Temple and Schur bounds for Ni₄Cr as a 5-site fragment of the triangular lattice

Sites 1, 3, 4, 5 are Ni²⁺ (s = 1); site 2 is Cr³⁺ (s = 3/2). H = Σ J Sᵢ·Sⱼ over 6 bonds (model values, cm⁻¹):
J = 20 on 1–2, 2–3, 2–4
J = −8 on 3–4, 3–5, 4–5
Bound E(S), the lowest energy of total spin S, and find the ground state's spin.

Bounds are rounded outwards (lower ones down, upper ones up), and the squared elements w and the terms of Schur's sum are rounded up. Errors and differences come from the printed numbers.

With S(…) summing spins, H is H₀ = −8 S₃·S₄ + 20 S(1,3,4)·S₂ plus V = −8 S₃·S₅ − 8 S₄·S₅. If S(3,4), S(1,3,4) and S(1,2,3,4) have spins a, b and c, H₀ has Kambe's levels ε = −4 a(a+1) − 10 b(b+1) + 10 c(c+1) − 21.5. Piece by piece,
  −8 S₃·S₅ ≥ −8×1×1 = −8
  −8 S₄·S₅ ≥ −8×1×1 = −8
So V ≥ −8 − 8 = −16.

By Weyl, a sector's nth level is at least its nth ε − 16; ρ is this bound for n = 2. Its first Kambe state has ⟨H⟩ = η ≥ E, where each bond of V adds J × projection factors × the dot product of the groups it joins. V's squared elements w to other states follow from 6j symbols, and only nonzero ones are listed. Temple gives E ≥ η − Σw/(ρ − η) if η < ρ. The Schur complement gives E ≥ L if L < ρ and Σ w/(ε − 16 − L) ≤ η − L.

S = 5/2, 16 multiplets: (a, b, c) = (2, 3, 3/2) at ε = −128, (2, 3, 5/2) at −78, (2, 2, 3/2) at −68, (1, 2, 3/2) at −52, …
  η = −128 − 8×(8/15)×(3/2) − 8×(8/15)×(3/2) = −140.8, and ρ = −94.
  To (2, 3, 5/2) at −78: w = (−8 − 8)²×56/225 < 63.716
  To (2, 2, 3/2) at −68: w = (−8 − 8)²×7/250 = 7.168
  To (2, 2, 5/2) at −18: w = (−8 − 8)²×7/2250 < 0.79645
  Temple: E ≥ −140.8 − 71.68045/46.8 ≥ −142.332.
  Schur: L = −142.251 works, as 63.716/48.251 + 7.168/58.251 + 0.79645/108.251 ≤ 1.32052 + 0.12306 + 0.00736 = 1.45094 ≤ 1.451.

S = 3/2, 18 multiplets: (a, b, c) = (2, 3, 3/2) at ε = −128, (2, 2, 1/2) at −98, (1, 2, 1/2) at −82, (2, 3, 5/2) at −78, …
  η = −128 − 8×(8/15)×(−1) − 8×(8/15)×(−1) = −1792/15, between −119.4667 and −119.4666, and ρ = −114.
  To (2, 2, 1/2) at −98: w = (−8 − 8)²×7/36 < 49.78
  To (2, 3, 5/2) at −78: w = (−8 − 8)²×4/25 = 40.96
  To (2, 2, 3/2) at −68: w = (−8 − 8)²×14/1125 < 3.186
  To (2, 2, 5/2) at −18: w = (−8 − 8)²×1/500 = 0.512
  Temple: E ≥ −119.4667 − 94.438/5.4666 ≥ −136.743.
  Schur: L = −125.275 works, as 49.78/11.275 + 40.96/31.275 + 3.186/41.275 + 0.512/91.275 ≤ 4.4151 + 1.3097 + 0.0772 + 0.0057 = 5.8077 ≤ 5.8083.

S = 1/2, 12 multiplets: (a, b, c) = (2, 3, 3/2) at ε = −128, (2, 2, 1/2) at −98, (1, 2, 1/2) at −82, (2, 2, 3/2) at −68, …
  η = −128 − 8×(8/15)×(−5/2) − 8×(8/15)×(−5/2) = −320/3, between −106.66667 and −106.66666, and ρ = −114.
  To (2, 2, 1/2) at −98: w = (−8 − 8)²×7/90 < 19.912
  To (2, 2, 3/2) at −68: w = (−8 − 8)²×7/90 < 19.912
  Temple fails, as η ≥ ρ.
  Schur: L = −116.227 works, as 19.912/2.227 + 19.912/32.227 ≤ 8.94118 + 0.61787 = 9.55905 ≤ 9.56033.

Diagonalization certifies −141.79134 ≤ E(5/2) ≤ −141.79133. Errors from that upper end, relative to η − E ≈ −140.8 + 141.79133 = 0.99133, with Schur and Ritz keeping the lowest Kambe states exactly:
  Weyl: ≥ −144 (223%)
  Temple: ≥ −142.332 (55%)
  1 state: ≥ −142.251 (46%), ≤ −140.8 (100%)
  2 states: ≥ −141.7974 (0.61%), ≤ −141.724 (6.8%)
  3 states: ≥ −141.7946 (0.33%), ≤ −141.779 (1.2%)
  5 states: ≥ −141.7945 (0.32%), ≤ −141.779 (1.2%)
  9 states: ≥ −141.79135 (<0.01%), ≤ −141.79127 (<0.01%)
Second-order perturbation theory, −140.8 − 63.716/50 − 7.168/60 − 0.79645/110 ≈ −142.201, is too low by 41% of η − E.

For other spins Weyl gives E(7/2) ≥ −94 from (2, 3, 5/2), E(9/2) ≥ −24 from (2, 3, 7/2), E(11/2) ≥ 66 from (2, 3, 9/2). So S = 5/2 is lowest, by between −125.275 + 141.79133 = 16.51633 and −119.4666 + 141.79134 = 22.32474 cm⁻¹.